Stretching zero-point energy of (chloromethyl)cyclopropane

Consider the 7 bonds to hydrogen of (chloromethyl)cyclopropane (SMILES ClCC1CC1), with the dihedral Cl–C–C–H near 65°, leaving out all other motion: 1 is C–H (1.099 Å, a = 1.96 Å⁻¹); 2 is C–H (1.099 Å, a = 1.96 Å⁻¹); 3 is C–H (1.095 Å, a = 1.94 Å⁻¹); 4 is C–H (1.095 Å, a = 1.93 Å⁻¹); 5 is C–H (1.094 Å, a = 1.93 Å⁻¹); 6 is C–H (1.093 Å, a = 1.93 Å⁻¹); 7 is C–H (1.094 Å, a = 1.93 Å⁻¹). With Δrᵢ a bond's extension and aᵢ its Morse parameter, let xᵢ = aᵢΔrᵢ ∈ ℝ, pᵢ = −i∂/∂xᵢ and yᵢ = 1 − exp(−xᵢ). Wilson's kinetic matrix and B3LYP/def2-SVP force constants, rounded and without couplings under 0.4%, give symmetric matrices g and f. In cm⁻¹, H = p·gp + y·fy, with

p·gp = 69.7(p₁² + p₂²) + 68.2p₃² + 67.5(p₄² + p₅² + p₆² + p₇²) − 3.4p₁p₂ − 4.2p₄p₅ − 4.3p₆p₇,
y·fy = 34800y₁² + 34900y₂² + 36500y₃² + 37200y₄² + 37400y₅² + 37500y₆² + 37300y₇² + 370y₁y₂.

Bound its lowest eigenvalue E. All claims are about this model, not about experiment.

Bounds, including any figure marked "at least", are rounded outwards (lower ones down, upper ones up); within lower bounds, ε and d·η/2 are rounded up, and the bonds' energies down. The percentages below come from the printed numbers.

Uncoupled, each bond would be a Morse oscillator with energy √(gᵢᵢfᵢᵢ) − gᵢᵢ/4, in all 1539.9959 + 1542.2320 + 1560.7016 + 1567.7385 + 1571.9925 + 1574.1153 + 1569.8669 = 10926.6427. Since |2gᵢⱼpᵢpⱼ| ≤ ε(gᵢᵢpᵢ² + gⱼⱼpⱼ²) for ε = |gᵢⱼ|/√(gᵢᵢgⱼⱼ), and likewise for f, paying for the cross terms leaves the shares (0.975, 0.975, 1, 0.968, 0.968, 0.968, 0.968) of the gᵢᵢ and (0.994, 0.994, 1, 1, 1, 1, 1) of the fᵢᵢ. So E ≥ 1516.22 + 1518.42 + 1560.7 + 1542.71 + 1546.9 + 1548.99 + 1544.81 = 10778.75, and with one quantum in bond 1 the next level is at least 13709.25.

Completing a square with any vector field F(x) gives p·gp ≥ div F − F·g⁻¹F. Take F = N(y − η) for a matrix N with diagonal d, so that div F = Σdᵢ(1 − yᵢ), and put η = f⁻¹d/2. What remains is a quadratic form, and

E ≥ tr N − d·η/2 whenever f − Nᵀg⁻¹N ⪰ 0.

For N = diag(1542.3, 1544.6, 1577.7, 1559.7, 1564, 1565.4, 1561.2) that matrix has the pivots 652, 4.13, 2.39, 1130, 1.23, 1160, 5.45, and E ≥ 10914.9 − 116.42. The choice N = √(gf) makes the matrix vanish. Its trace is half the sum of the harmonic frequencies 3086.9, 3123.5, 3126.5, 3146.6, 3155.5, 3222.7, 3228.1, which before their rounding is at least 11044.9118. It has d = (1557.25, 1559.49, 1577.75, 1584.42, 1588.68, 1590.79, 1586.54) and η = (0.0223, 0.0222, 0.0216, 0.0213, 0.0212, 0.0212, 0.0213), whose unrounded values give d·η/2 ≤ 119.1917.

From above, take the product of exp(−bᵢ(1 − mᵢ)xᵢ + bᵢyᵢ), with b = (22.34, 22.38, 23.13, 23.48, 23.54, 23.57, 23.51) and means ⟨y⟩ = m = (0.0223, 0.0222, 0.0216, 0.0213, 0.0212, 0.0212, 0.0213). Its energy is 5403.90 (kinetic) + 5403.75 (variances) + 119.18 (m·fm). Ritz's method multiplies it by polynomials in y. Each distance below is to the best opposite bound, 10925.728429 or 10925.728430, relative to the anharmonic correction 119.1917.

method | bound | distance | time
N diagonal | ≥ 10798.48 | 107% | 30 ms
N on bonds that meet (13 entries) | ≥ 10925.7201 | 0.0070% | 30 ms
N full (49 entries) | ≥ 10925.7201 | 0.0070% | 7 ms
degree 0 (1 function) | ≤ 10926.9 | 0.98% | 40 ms
degree 2 (36 functions) | ≤ 10925.745 | 0.014% | 50 ms
degree 4 (330 functions) | ≤ 10925.728446 | 1.4×10⁻⁵% | 50 ms
degree 6 (1716 functions) | ≤ 10925.728430 | 8.4×10⁻⁷% | 80 ms

Temple's inequality, with the variance 0.001138 at degree 6 and the next level's bound 13709.25, gives E ≥ 10925.728429. That beats the full N. So 10925.728429 ≤ E ≤ 10925.728430 for (chloromethyl)cyclopropane, and the uncoupled value is too high by at least 0.91.

Forcing some entries of N to zero, and maximizing its trace again, shows what the 5 kinds of pair with the largest |NᵢⱼNⱼᵢ| are worth; the loss is the fall in the lower bound. Couplings are relative to the geometric mean of the diagonal, and the correlation of the y's is the Ritz state's.

pairs | bonds | in g | in f | correlation | loss
(6,7) | C–H, C–H | −0.032 | 0 | −0.016 | 50
(4,5) | C–H, C–H | −0.031 | 0 | −0.015 | 48
(1,2) | C–H, C–H | −0.024 | 0.005 | −0.015 | 29
(1,3) | C–H, C–H | 0 | 0 | 0.000 | <0.3
(1,4) | C–H, C–H | 0 | 0 | 0.000 | <0.3

For other masses, recalculate the full N, and the Ritz value at degree 6 with b and m adapted to the new g. A deuteron on bond 1 makes g₁₁ = 37.6 and 10520.019 ≤ E ≤ 10520.028. A deuteron on bond 2 makes g₂₂ = 37.6 and 10519.425 ≤ E ≤ 10519.435. A deuteron on bond 3 makes g₃₃ = 36.75 and 10514.008 ≤ E ≤ 10514.017. A deuteron on bond 4 makes g₄₄ = 36.37 and 10511.842 ≤ E ≤ 10511.852. A deuteron on bond 5 makes g₅₅ = 36.37 and 10510.710 ≤ E ≤ 10510.720. A deuteron on bond 6 makes g₆₆ = 36.37 and 10510.135 ≤ E ≤ 10510.145. A deuteron on bond 7 makes g₇₇ = 36.37 and 10511.265 ≤ E ≤ 10511.275. In this model deuterium therefore prefers bond 6 (C–H), by at least 0.56 cm⁻¹.

Gaps and ratios use the printed bounds unless stated. Intermediate decimals and uncertified values are each rounded from full precision. The final lower bound is from Temple's inequality.